Density-matrix bounds for propynal (HCCCHO) as C1–C2–C3 bends, (6e, 6o)

The model geometry is planar Cs, with these bond lengths in Å: C1–C2 1.20; C2–C3 1.43; C3–O 1.19; C1–H1 1.05; C3–H2 1.12. Angles: C2–C1–H1 180°, C1–C2–C3 180°, O–C3–C2 126°, H2–C3–C2 112°. From there the angle C1–C2–C3 is set to θ = 90°, 105°, 120°, 135°, 150°, 165° and 180°, the two arms turning rigidly in the molecular plane, so that the dihedral O–C3–C2–C1 is 0°. At each point H is the Coulomb Hamiltonian of 6 electrons in the 6 natural orbitals of a ¹A′ CASSCF/cc-pVDZ solution, with 11 inner orbitals (11 a′) kept full. This finite model is defined by its integrals in double precision, and its lower bounds say nothing about the continuum.

Orbitals at 165° (Cs labels; main atomic weights):
1 (a″): π(C–C); C2 2p 42%, C1 2p 32%
2 (a′): in-plane π(C1–C2); C1 2p 49%, C2 2p 48%
3 (a″): π(C3–O); O 2p 53%, C3 2p 22%
4 (a″): π*(C1–C2, C3–O); C3 2p 37%, O 2p 29%, C1 2p 24%
5 (a′): in-plane π*(C1–C2); C1 2p 50%, C2 2p 46%
6 (a″): π*(C–C); C2 2p 40%, C1 2p 28%, C3 2p 23%

E(θ) is H's lowest singlet eigenvalue, in millihartree (mEh) from −189.548 hartree. The correlation energy will mean its depth below the restricted Hartree–Fock solution of H that is reached from Φ, the closed-shell determinant of these orbitals with most weight in that state. How do the lower bounds hold up along this path, and do MP2 or coupled cluster fall below them?

Energy bounds are rounded outwards (lower ones down, upper ones up), and MP2, CCSD and CCSD(T) energies towards E. The bounds' gaps, and the percentages that follow, come from the printed numbers.

⟨H⟩ is linear in the one- and two-electron density matrices (the moments), so its minimum under conditions that every state obeys is a lower bound, here certified in interval arithmetic. The minimizing moments are called the optimum. With annihilators a, occupations n = a†a and their total N, ⟨B†B⟩ ≥ 0 for any linear combination B of monomials aa (D), a†a† (Q) or a†a (G). For aaa (T1) or a†aa (T2), the three-electron terms cancel in ⟨B†B + BB†⟩ ≥ 0. The moments are spin-invariant, and obey the sum rules ⟨X(N − 6)⟩ = ⟨XS_z⟩ = 0 for X = 1 or a†a.

Full CI gives the trial state Ψ (¹A′), which is numerically exact, so the gaps below are the lower bounds' own slack.
θ | natural occupations | weight of Φ | correlation energy | E ≤
90° | 1.95 1.93 1.92 0.08 0.07 0.05 | 0.90 | 99.7 | 14.531
105° | 1.94 1.92 1.90 0.10 0.09 0.05 | 0.89 | 112 | −35.268
120° | 1.94 1.92 1.90 0.10 0.09 0.05 | 0.89 | 115 | −67.372
135° | 1.94 1.92 1.91 0.09 0.09 0.05 | 0.89 | 113 | −87.721
150° | 1.94 1.93 1.92 0.09 0.07 0.05 | 0.90 | 110 | −100.288
165° | 1.94 1.93 1.92 0.09 0.06 0.05 | 0.90 | 107 | −107.347
180° | 1.94 1.94 1.92 0.09 0.06 0.05 | 0.90 | 106 | −110.067

Lower bounds, with each gap as a share of the correlation energy:
θ | DQ | DQG | DQG+T1 | DQG+T1+T2
90° | −230 (245%) | 8.65 (5.9%) | 12.620 (1.9%) | 14.000 (0.53%)
105° | −300 (236%) | −40.97 (5.1%) | −37.41 (1.9%) | −35.942 (0.60%)
120° | −336 (234%) | −72.42 (4.4%) | −69.50 (1.9%) | −68.106 (0.64%)
135° | −352 (234%) | −92.19 (4.0%) | −89.79 (1.8%) | −88.469 (0.66%)
150° | −358 (234%) | −104.33 (3.7%) | −102.277 (1.8%) | −101.013 (0.66%)
165° | −358 (234%) | −111.13 (3.5%) | −109.271 (1.8%) | −108.031 (0.64%)
180° | −353 (229%) | −113.75 (3.5%) | −111.974 (1.8%) | −110.729 (0.62%)
mean seconds | 0.06 | 0.1 | 0.2 | 0.9

Next is the DQG optimum, uncertified. An eigenvalue is the least value of a condition's mean square over B with coefficients of norm 1 (– if above −10⁻⁵).
θ | DQG gap | largest difference from Ψ's occupations | T1 eigenvalue | T2 eigenvalue | gap closed by T1
90° | 5.881 | 0.010 | −0.011 | −0.015 | 68%
105° | 5.702 | 0.011 | −0.011 | −0.014 | 62%
120° | 5.048 | 0.0097 | −0.0087 | −0.011 | 58%
135° | 4.469 | 0.0079 | −0.0069 | −0.0085 | 54%
150° | 4.042 | 0.0069 | −0.0056 | −0.0076 | 51%
165° | 3.783 | 0.0065 | −0.0053 | −0.0077 | 49%
180° | 3.683 | 0.0066 | −0.0057 | −0.0083 | 48%

At 90°, where the DQG gap is largest in mEh, Ψ has the leading weights |222000⟩ 0.903, |202020⟩ 0.021, |121101⟩ 0.018 (digits are occupations of that point's natural orbitals, in order). The DQG optimum violates T1, for example on orbitals 2 [in-plane π(C1–C2)], 5 [in-plane π*(C1–C2)] and 6 [π*(C–C, C–O)]. Take B₁ = a₆↓a₆↑a₅↑ and B₂ = a₅↑a₂↓a₂↑ (braces are anticommutators).
rounded mean of | Ψ | DQG
{B₁†, B₁} = n₅↑n₆↑n₆↓ + (1−n₅↑)(1−n₆↑)(1−n₆↓) = 1 − n₅↑ − n₆↑ − n₆↓ + n₅↑n₆↑ + n₅↑n₆↓ + n₆↑n₆↓ | 0.9291 | 0.9378
{B₂†, B₂} = n₂↑n₂↓n₅↑ + (1−n₂↑)(1−n₂↓)(1−n₅↑) | 0.0023 | 0.0029
{B₁†, B₂} = [n₅↑ + (1−n₅↑)]a†₆↑a†₆↓a₂↓a₂↑ = a†₆↑a†₆↓a₂↓a₂↑ | −0.0300 | −0.0708
In the last column the cross term's size exceeds the Cauchy–Schwarz limit √(0.9378×0.0029) = 0.0521. For B = B₁ + 10B₂, ⟨B†B + BB†⟩ = 0.9378 + 100×0.0029 − 20×0.0708 = −0.1882, against 0.5591 in Ψ. Alone, this 2×2 block gives E ≥ 8.74, closing 1.5% of the gap.

That optimum also violates T2, for example on orbitals 2 [in-plane π(C1–C2)], 4 [π*(C1–C2, C3–O)] and 6 [π*(C–C, C–O)]. Take B₁ = a†₆↓a₄↑a₂↓ and B₂ = a†₄↓a₆↑a₂↓.
rounded mean of | Ψ | DQG
{B₁†, B₁} = n₂↓n₄↑(1−n₆↓) + (1−n₂↓)(1−n₄↑)n₆↓ = n₆↓ + n₂↓n₄↑ − n₂↓n₆↓ − n₄↑n₆↓ | 0.0260 | 0.0335
{B₂†, B₂} = n₂↓(1−n₄↓)n₆↑ + (1−n₂↓)n₄↓(1−n₆↑) | 0.0120 | 0.0029
{B₁†, B₂} = −[n₂↓ + (1−n₂↓)]a†₄↑a†₄↓a₆↓a₆↑ = −a†₄↑a†₄↓a₆↓a₆↑ | −0.0123 | −0.0139
In the last column the cross term's size exceeds the Cauchy–Schwarz limit √(0.0335×0.0029) = 0.0099. For B = B₁ + 2B₂, ⟨B†B + BB†⟩ = 0.0335 + 4×0.0029 − 4×0.0139 = −0.0105, against 0.0248 in Ψ. Alone, this 2×2 block gives E ≥ 8.68, closing 0.5% of the gap.

At 165°, Ψ has the leading weights |222000⟩ 0.901, |220200⟩ 0.023, |202020⟩ 0.018. The DQG optimum violates T1, for example on orbitals 1 [π(C–C)], 4 [π*(C1–C2, C3–O)] and 6 [π*(C–C)]. For B = a₆↑a₄↑a₁↑, {B†, B} = n₁↑n₄↑n₆↑ + (1−n₁↑)(1−n₄↑)(1−n₆↑) = 1 − n₁↑ − n₄↑ − n₆↑ + n₁↑n₄↑ + n₁↑n₆↑ + n₄↑n₆↑ has the mean 0.0009 in Ψ, but −0.0018 in that optimum. Alone, this inequality gives E ≥ −111.11, closing 0.5% of the gap.

That optimum also violates T2, for example on orbitals 2 [in-plane π(C1–C2)], 4 [π*(C1–C2, C3–O)], 5 [in-plane π*(C1–C2)] and 6 [π*(C–C)]. Take B₁ = a†₆↑a₅↑a₂↑ and B₂ = a†₄↑a₅↑a₂↑.
rounded mean of | Ψ | DQG
{B₁†, B₁} = n₂↑n₅↑(1−n₆↑) + (1−n₂↑)(1−n₅↑)n₆↑ = n₆↑ + n₂↑n₅↑ − n₂↑n₆↑ − n₅↑n₆↑ | 0.0020 | 0.0002
{B₂†, B₂} = n₂↑(1−n₄↑)n₅↑ + (1−n₂↑)n₄↑(1−n₅↑) | 0.0019 | 0.0001
{B₁†, B₂} = −[n₂↑n₅↑ − (1−n₂↑)(1−n₅↑)]a†₄↑a₆↑ = (1 − n₂↑ − n₅↑)a†₄↑a₆↑ | −0.0007 | −0.0018
In the last column the cross term's size exceeds the Cauchy–Schwarz limit √(0.0002×0.0001) = 0.0001. For B = B₁ + B₂, ⟨B†B + BB†⟩ = 0.0002 + 0.0001 − 2×0.0018 = −0.0033, against 0.0025 in Ψ. Alone, this 2×2 block gives E ≥ −111.11, closing 0.5% of the gap.

At 180°, Ψ has the leading weights |222000⟩ 0.903, |220200⟩ 0.024, |202020⟩ 0.017. The DQG optimum violates T1, for example on orbitals 1 [π(C–C)], 4 [π*(C3–O)] and 6 [π*(C–C)]. For B = a₆↑a₄↑a₁↑, {B†, B} = n₁↑n₄↑n₆↑ + (1−n₁↑)(1−n₄↑)(1−n₆↑) = 1 − n₁↑ − n₄↑ − n₆↑ + n₁↑n₄↑ + n₁↑n₆↑ + n₄↑n₆↑ has the mean 0.001 in Ψ, but −0.002 in that optimum. Alone, this inequality, the better of two tried, gives E ≥ −113.71, closing 1.1% of the gap.

MP2, CCSD (iterated from the CISD amplitudes) and CCSD(T) are floating-point values for the same H, on the restricted Hartree–Fock solution that Φ relaxes to.
θ | HOMO–LUMO gap (hartree) | MP2 | CCSD | CCSD(T)
90° | 0.64 | 45.9 | 16.41 | 15.22
105° | 0.62 | −2.2 | −33.44 | −34.40
120° | 0.61 | −35.5 | −65.96 | −66.44
135° | 0.60 | −57.3 | −86.56 | −86.82
150° | 0.60 | −71.0 | −99.24 | −99.46
165° | 0.59 | −79.0 | −106.36 | −106.58
180° | 0.59 | −82.3 | −109.09 | −109.32
All the values shown lie above the upper bounds, and so above E.

One point's lower bound and another's upper bound enclose E(90°) − E(180°), which the trial energies put at 124.598.
conditions | at least | at most | width over that
DQG | 8.65 − (−110.067) = 118.717 | 14.531 − (−113.75) = 128.281 | 7.7%
DQG+T1 | 12.620 − (−110.067) = 122.687 | 14.531 − (−111.974) = 126.505 | 3.1%
DQG+T1+T2 | 14.000 − (−110.067) = 124.067 | 14.531 − (−110.729) = 125.26 | 0.96%
DQG+T1 proves that 180° is the lowest of these points in this orbital space, whereas DQG cannot rule out 165°.